Lowest level of a quantum-well structure with 200 meV barriers

In this cross-section the outer rectangles reach to infinity. The inner columns are 4, 5 and 8 nm wide, and the inner rows, from the top, 4 and 3 nm high.

  1    2   [3]   4    5
  6   [7]  [8]  [9]  10
 11   12  [13] [14]  15
 16   17  [18]  19   20

Brackets mark the well material, with V = 0 and effective mass m = 0.1. Elsewhere V = 200 meV and m = 0.1. Bound the lowest level E of −∇·c∇ + V in the plane, where c = (38.1/m) meV·nm², and its binding energy below the continuum of the quantum wells. Where is the coarse lower bound's slack?

Bounds, including those on the binding energy, are rounded outwards (lower ones down, upper ones up). Gaps and binding energies come from the printed bounds.

In meV and nm, c = 381.0 throughout. Motion along any one column or row costs at least that line's one-dimensional lowest level ε.

line | well widths | ε ≥
column 1, 6, 11, 16 | no well | 200
column 2, 7, 12, 17 | 4 nm | 77.2
column 3, 8, 13, 18 | unbounded | 0
column 4, 9, 14, 19 | 7 nm | 38.6
column 5, 10, 15, 20 | no well | 200
row 1, 2, 3, 4, 5 | 5 nm | 59.9
row 6, 7, 8, 9, 10 | 17 nm | 9.6
row 11, 12, 13, 14, 15 | 13 nm | 15
row 16, 17, 18, 19, 20 | 5 nm | 59.9

The outermost lines put the continuum's edge between 59.931 and 59.932. With ε as the potential along the other axis, and c throughout, the adiabatic bound is E ≥ 30.8 by columns and 33.4 by rows. Hard walls around a 13×7 nm rectangle give E ≤ 381.0×218π²/8281 ≤ 99.0, too high to show binding.

Hersch's method gives each shared border its own number p, and adds p∫ψ² over that border to the energy on one side and −p∫ψ² on the other, which changes nothing in total. Each rectangle then separates into intervals with these Robin coefficients at their ends (c∂ψ/∂n + pψ = 0), and E is at least the lowest rectangle's level. The table gives each interval's two coefficients and its ground state, with rounded constants and coordinates measured within the rectangle, and adds up the exact levels, each rounded down.

rectangle | x ends: ground state | y ends: ground state | level ≥
1 | (open, −192): exp(0.504x) | (−156, open): exp(−0.409y) | 200 − 96.8 − 63.9 = 39.3
2 | (192, −208): cosh(0.546x + 1.6) | (−134, open): exp(−0.352y) | 200 − 113.8 − 47.2 = 39.0
3 | (208, 156): cos(0.365x − 0.98) | (−68, open): exp(−0.178y) | 50.7 − 12.2 = 38.5
4 | (−156, 86): cosh(0.410(8−x) + 0.62) | (−192, open): exp(−0.504y) | 200 − 64.0 − 96.8 = 39.2
5 | (−86, open): exp(−0.226x) | (−232, open): exp(−0.609y) | 200 − 19.5 − 141.3 = 39.2
6 | (open, −290): exp(0.761x) | (150, 156): cos(0.396y − 0.78) | 200 − 220.8 + 59.7 = 38.9
7 | (290, −96): sinh(0.198x + 0.27) | (136, 134): cos(0.377y − 0.76) | −14.9 + 54.1 = 39.2
8 | (96, 22): cos(0.221x − 0.85) | (22, 68): cos(0.228y − 0.25) | 18.6 + 19.8 = 38.4
9 | (−22, 276): sin(0.120(8−x) + 0.16) | (16, 192): sin(0.295(4−y) + 0.53) | 5.4 + 33.2 = 38.6
10 | (−276, open): exp(−0.724x) | (22, 232): sin(0.318(4−y) + 0.48) | 200 − 200.0 + 38.4 = 38.4
11 | (open, −192): exp(0.504x) | (92, −150): cosh(0.411y + 0.67) | 200 − 96.8 − 64.6 = 38.6
12 | (192, −196): cosh(0.515x + 2.3) | (50, −136): cosh(0.392y + 0.35) | 200 − 100.9 − 58.7 = 40.4
13 | (196, 28): sin(0.270x + 0.48) | (70, −22): cos(0.167y − 0.83) | 27.8 + 10.5 = 38.3
14 | (−28, 272): sin(0.0995(8−x) + 0.14) | (202, −16): sin(0.304y + 0.52) | 3.7 + 35.2 = 38.9
15 | (−272, open): exp(−0.714x) | (226, −22): sin(0.303y + 0.47) | 200 − 194.2 + 35.0 = 40.8
16 | (open, −230): exp(0.604x) | (open, −92): exp(0.241y) | 200 − 138.9 − 22.3 = 38.8
17 | (230, −242): cosh(0.635x + 1.8) | (open, −50): exp(0.131y) | 200 − 153.9 − 6.6 = 39.5
18 | (242, 142): sin(0.368x + 0.52) | (open, −70): exp(0.184y) | 51.5 − 12.9 = 38.6
19 | (−142, 102): cosh(0.373(8−x) + 0.90) | (open, −202): exp(0.530y) | 200 − 53.1 − 107.1 = 39.8
20 | (−102, open): exp(−0.268x) | (open, −226): exp(0.593y) | 200 − 27.4 − 134.1 = 38.5

Hence E ≥ 38.3, set by rectangle 13. Subdividing tightens this. Each row below uses the optimal p on its grid for the lower bound, and Rayleigh–Ritz with piecewise biquadratic functions for the upper one. Those end in exponential tails.

parts per inner side | per open side | numbers p | lower | upper | gap/binding | time
1 | 1 | 31 | 38.70 | 42.30 | 18% | 10 ms
2 | 2 | 142 | 39.54 | 40.21 | 3.4% | 30 ms
4 | 4 | 604 | 39.85 | 40.02 | 0.85% | 70 ms
8 | 8 | 2488 | 39.959 | 40.001 | 0.21% | 0.3 s
16 | 17 | 10676 | 39.989 | 40.000 | 0.055% | 1.9 s

It binds by 19.931 to 19.943 meV (the table divides by the first), where the adiabatic bound allows 26.6 and the certificate 21.7.

With undivided rectangles, the best p makes all 20 levels equal, and their Lagrange multipliers act as probabilities. On the best trial state the 20 inequalities have a total slack of 40.000 − 38.70 ≈ 1.3. The shares, uncertified, are:

rectangle | multiplier | trial probability | slack
8 | 23.7% | 25.5% | 9.7%
9 | 19.5% | 19.3% | 7.4%
13 | 14.5% | 15.4% | 6.5%
14 | 12.8% | 12.6% | 4.2%
3 | 11.6% | 10.1% | 10.2%
18 | 8.6% | 7.5% | 8.3%
7 | 3.8% | 3.6% | 3.1%
4 | 1.7% | 1.9% | 23.1%
19 | 1.5% | 1.7% | 18.9%
12 | 0.8% | 0.9% | 3.0%
2 | 0.8% | 0.8% | 4.1%
17 | 0.4% | 0.4% | 0.6%
the other eight together | 0.3% | 0.3% | 0.9%